An acceptor in a cubic valence band under uniaxial strain

The Luttinger parameters are γ₁ = 1, γ₂ = 0.1 and γ₃ = 0.2. With spin-3/2 matrices J, in effective atomic units, H = 0.625p² − 0.1Σ_a p_a²J_a² − 0.2Σ_(a<b) p_ap_b(J_aJ_b + J_bJ_a) − 0.25J_z² − 1/r. Enclose E, the lowest level with F_z = L_z + J_z ≡ 3/2 mod 4 and odd parity, in the 3D continuum.

Bounds, including intermediate ones, are rounded outwards (lower ones down, upper ones up). Gaps and percentages come from the printed numbers.

The bands' inverse masses are 0.8 and 1.2 along [001], and 0.6 and 1.4 along [111]. At p = 0 the states J_z = 3/2, 1/2, −1/2, −3/2 have energies −0.5625, −0.0625, −0.0625 and −0.5625, so the lowest edge is E₀ = −0.5625. The kinetic energy is ½p·Gp for a 12×12 matrix G, whose symmetric choice has eigenvalues 0.3394 (×4), 1.061 (×4), 1.4 (×2) and 1.8 (×2). The momenta commute, so −0.03iε_abc J_c + 0.13iε_abc J_c³ can be added to G_ab for free, which makes them 0.5957 (×4), 0.6080 (×4), 1.20125 (×2) and 2.39125 (×2).

The kinetic energy is at least 0.2975p², and the sector's lowest Coulomb level has n = 2, so E ≥ −1/(2·0.595·2²) − 0.5625 ≥ −0.7726. From above, the trial function r e^(−λr) with nℓ, m, spin = 2p, 0, 3/2 has ⟨H⟩ = 0.46λ² − 0.5λ − 0.5625, and λ = 0.54 gives E ≤ −0.6983.

To prove E ≥ ε, show that H − ε has no negative eigenvalue. For a share t of the kinetic energy, write H − ε = [t(p² + λ²)/2 − 1/r] + W. The bracket is diagonal in the Sturmians, which are Coulomb functions with the common exponent λ and ⟨1/r⟩ = 1. Its entries are tλn − 1, with n = radial nodes + ℓ + 1, so only the first few are negative. W is a sum of squares ‖Xψ‖². Projecting each Xψ on a few Sturmians can only lower it, and leaves a finite matrix (Bazley–Fox).

Now every square is projected on n ≤ N + 1 and ℓ ≤ max ℓ + 1. The upper bound is Rayleigh–Ritz's on n ≤ N, with its own λ, and both are checked in interval arithmetic.
N | max ℓ | functions | λ | t | lower | upper | gap/binding | seconds, given λ
2 | 1 | 3 | 0.75 | 0.55 | −0.719 | −0.7000 | 0.13 | 0.1
3 | 2 | 6 | 0.7 | 0.59 | −0.7084 | −0.7014 | 0.049 | 0.2
4 | 3 | 16 | 0.7 | 0.58 | −0.70677 | −0.70546 | 0.0091 | 0.2
6 | 5 | 47 | 0.7 | 0.58 | −0.70616 | −0.705964 | 0.0014 | 0.2
8 | 6 | 89 | 0.7 | 0.58 | −0.706060 | −0.7060103 | 3.5e-4 | 0.2
11 | 7 | 212 | 0.7 | 0.58 | −0.706028 | −0.7060154 | 8.8e-5 | 0.4
15 | 8 | 356 | 1.5 | 0.12 | −0.70601658 | −0.70601607 | 3.6e-6 | 0.8
19 | 9 | 690 | 1.5 | 0.12 | −0.70601627 | −0.70601613 | 9.8e-7 | 3
The binding energy obeys 0.14351613 ≤ E₀ − E ≤ 0.14351627, and relative gaps use its lower end. The earlier lower bound falls short of the best upper one by 46% (G's least eigenvalue).

At N = 11 and ε = −0.706028, W = ½p·(G − 0.58)p + diag(0.001428, 0.501428, 0.501428, 0.001428).

Keeping only the lowest angular momenta, at N = 11 and the same λ, with t searched afresh:
max ℓ | its weight in ψ at N = 19 (uncertified) | lower | upper
1 | 0.9914 | −0.7155 | −0.7015
3 | 0.0085 | −0.706045 | −0.705993
5 | 3.3e-5 | −0.706028 | −0.7060147

The best Ritz function's moments (uncertified), with the first trial's in brackets, are ⟨1/r⟩ ≈ 0.297 (0.270), ⟨r⟩ ≈ 4.26 (4.63), ⟨p²⟩ ≈ 0.359 (0.292), ⟨J_z⟩ ≈ 1.49 (1.50) and ⟨J_z²⟩ ≈ 2.23 (2.25).

Other levels, bounded the same way:
sector | level | lower | upper | level − E ≥ | ≤
F_z ≡ 3/2 mod 4, even | 1 | −1.10474 | −1.10450 | −0.39873 | −0.39848
F_z ≡ 1/2 mod 4, even | 1 | −0.6768 | −0.6747 | 0.0292 | 0.0314
F_z ≡ 1/2 mod 4, odd | 1 | −0.68957 | −0.68956 | 0.01644 | 0.01646

The sector's lowest level of H + gJ_z² is concave in g, and its slope is the mean ⟨J_z²⟩. So the chords between lower bounds at ±g and E ≤ −0.70601613 enclose that mean.
g | lower at g | lower at −g | mean ≥ | ≤
0.07 | −0.55030793 | −0.86238302 | 2.2244 | 2.2339
0.007 | −0.69040800 | −0.72163076 | 2.22973 | 2.23067
0.0008 | −0.70423215 | −0.70780048 | 2.22997 | 2.23044